Ground-state phase diagram of the lattice gas on the pyrochlore lattice

The infinite pyrochlore lattice has sites (0,0,0), (1,1,0), (1,0,1), (0,1,1), repeated with periods (2,2,0), (2,0,2) and (0,2,2), with metric R² = x² + y² + z². Each site has an occupation n = 0 or 1, and H = Σ V nᵢnⱼ + Σ W nᵢnⱼnₖ − Σ μ nᵢ, counting each pair once, with couplings labelled by symmetry class. W₁ acts on every image of the equilateral triangle (0,0,0), (1,1,0), (1,0,1) (2 per site). W₂ acts on every image of the triangle (−1,−1,0), (0,0,0), (1,0,1) (6 per site).

class | R² | example | pairs per site
1 | 2 | (0,0,0) to (1,1,0) | 3

Bound the ground-state energy per site, E₀, for all real V₁, W₁, W₂ and μ.

With spatial averages θ = ⟨n⟩, P = ⟨nᵢnⱼ⟩ and T = ⟨nᵢnⱼnₖ⟩, the energy per site is E = −μθ + 3V₁P₁ + 2W₁T₁ + 6W₂T₂. An inequality that holds in every state of a small cluster can be averaged over all the cluster's symmetry images. That makes it a linear constraint on these moments in any configuration, periodic or not. Below, a, b, c, … are the values on a cluster's sites, in order, and brackets give the classes of their pairs.

On the equilateral triangle a (0,0,0), b (1,1,0), c (1,0,1) [all pairs in class 1; abc in T₁], ⟨ab(1−c) + ac(1−b) + bc(1−a)⟩ = 3P₁ − 3T₁, so L₁ = P₁ − T₁ ≥ 0.
On the triangle a (−1,−1,0), b (0,0,0), c (1,0,1) [ab, bc in class 1; abc in T₂], L₂ = ⟨b(1−a)(1−c)⟩ = θ − 2P₁ + T₂ ≥ 0.
On the sites of L₁, ⟨a(1−b)(1−c) + b(1−a)(1−c) + c(1−a)(1−b)⟩ = 3θ − 6P₁ + 3T₁, so L₃ = θ − 2P₁ + T₁ ≥ 0.
On the sites of L₁, L₄ = ⟨(1−a)(1−b)(1−c)⟩ = 1 − 3θ + 3P₁ − T₁ ≥ 0.
On the tetrahedron a (−1,−1,0), b (0,0,0), c (1,0,1), d (0,1,1) [ab in class 1; abc, abd in T₂; bcd in T₁], L₅ = ⟨ab(1−c)(1−d) + bcd(1−a)⟩ = P₁ + T₁ − 2T₂ ≥ 0.
On the tetrahedron a (−1,−1,0), b (0,0,0), c (1,0,1), d (0,1,1) [ab, bc, bd in class 1; abc, abd in T₂; bcd in T₁], L₆ = ⟨abcd + b(1−a)(1−c)(1−d)⟩ = θ − 3P₁ + T₁ + 2T₂ ≥ 0.
On the regular tetrahedron a (0,0,0), b (1,1,0), c (1,0,1), d (0,1,1), add these lines, whose means follow the arrows:
  a + b + c + d → 4θ
  −2(ab + ac + ad + bc + bd + cd) → −12P₁
  3(abc + abd + acd + bcd) → 12T₁
Over 2⁴ states the least sum is 0, so L₇ = θ − 3P₁ + 3T₁ ≥ 0.
On the sites of L₇, add:
  −4(a + b + c + d) → −16θ
  4(ab + ac + ad + bc + bd + cd) → 24P₁
  −3(abc + abd + acd + bcd) → −12T₁
Over 2⁴ states the least sum is −4, so L₈ = 1 − 4θ + 6P₁ − 3T₁ ≥ 0.
On a (2,1,−1), b (1,2,−1), c (0,0,0), d (1,1,0), e (2,2,0), f (1,0,1), g (0,1,1), add:
  2d − (a + b + c + e + f + g) → −4θ
  ab + ae + be + cf + cg + fg − (ad + bd + cd + de + df + dg) → 0, in class 1
  −(abe + cfg) → −2T₁
  acd + adf + bcd + bdg + def + deg → 6T₂
Over 2⁷ states the least sum is −2, so L₉ = 1 − 2θ − T₁ + 3T₂ ≥ 0.

These, with the obvious T₁ ≥ 0 and T₂ ≥ 0, enclose a polytope with 9 vertices. As E is linear, its least value at a vertex bounds E₀ from below.

vertex | k with Lₖ = 0 | θ | P₁ | T₁ | T₂ | E
I | 1, 2, 3, 4, 5, 8 | 1 | 1 | 1 | 1 | 3V₁ + 2W₁ + 6W₂ − μ
II | 2, 3, 4, 6, 7, 9 | 3/4 | 1/2 | 1/4 | 1/4 | (6V₁ + 2W₁ + 6W₂ − 3μ)/4
III | 4, 6, 7, 8, 9 | 1/2 | 1/6 | 0 | 0 | (V₁ − μ)/2
IV | 1, 5, 8 | 1/4 | 0 | 0 | 0 | −μ/4
V | 1, 2, 3, 5, 6, 7 | 0 | 0 | 0 | 0 | 0
VI | 4, 5, 7, 8 | 1/2 | 1/6 | 0 | 1/12 | (V₁ + W₂ − μ)/2
VII | 2, 4, 8, 9 | 2/3 | 4/9 | 1/3 | 2/9 | (4V₁ + 2W₁ + 4W₂ − 2μ)/3
VIII | 3, 4, 5, 7 | 3/4 | 1/2 | 1/4 | 3/8 | (6V₁ + 2W₁ + 9W₂ − 3μ)/4
IX | 1, 2, 6, 8, 9 | 2/5 | 1/5 | 1/5 | 0 | (3V₁ + 2W₁ − 2μ)/5

Periodic structures realize these:
I: the full lattice.
II: vacancies only where x + y − z ≡ 2 mod 4 (4-site cell, space group R-3m).
III: particles only where x ≡ 0 mod 2 (4-site cell, space group Imma).
IV: particles only where x − y − z ≡ 2 mod 4 (4-site cell, space group R-3m).
V: the empty lattice.
VI: particles only where 2x + y ≡ 0, 3 mod 4 (8-site cell, space group P4₁22).
VII: vacancies only where z ≡ 0 mod 3 (12-site cell, space group I4₁/amd).
VIII: vacancies only at (0,0,0), (3,2,1), (1,3,2), (2,1,3), with periods (4,0,0), (0,4,0), (0,0,4) (16-site cell, space group P4₃32).
IX: particles only where 3x − z ≡ 0, 1, 7, 8 mod 10 (20-site cell, space group I4₁/a).

As all 9 are realized, the bound is always exact. A realized vertex is a ground state wherever no adjacent vertex (in brackets) is lower, for example:
VII: 5V₁ + 4W₁ + 14W₂ ≥ μ (I), 2V₁ + 2W₂ ≥ 2W₁ + μ (II), μ ≥ 5V₁ + 4W₁ + 8W₂ (III), 4μ ≥ 11V₁ + 4W₁ + 20W₂ (IX).
VIII: 6V₁ + 6W₁ + 15W₂ ≥ μ (I), W₂ ≤ 0 (II), 3μ ≥ 6V₁ + 2W₁ + 9W₂ (V), μ ≥ 4V₁ + 2W₁ + 7W₂ (VI).
IX: 12V₁ + 8W₁ + 30W₂ ≥ 3μ (I), 18V₁ + 2W₁ + 30W₂ ≥ 7μ (II), V₁ + 4W₁ + μ ≤ 0 (III), 3μ ≥ 12V₁ + 8W₁ (IV), 2μ ≥ 3V₁ + 2W₁ (V), 11V₁ + 4W₁ + 20W₂ ≥ 4μ (VII).

The last table starts from the box in which each moment has its own range, and admits the Lₖ by cluster size. It counts the region's vertices and those that a structure realizes. The searches whose results were kept took 0.2 s, with candidate clusters and inequalities already listed.

inequalities | vertices | realized | relative volume
none | 16 | 2 | 807
up to 3 sites | 8 | 2 | 12.1
up to 4 sites | 9 | 8 | 1.004
up to 7 sites | 9 | 9 | 1.000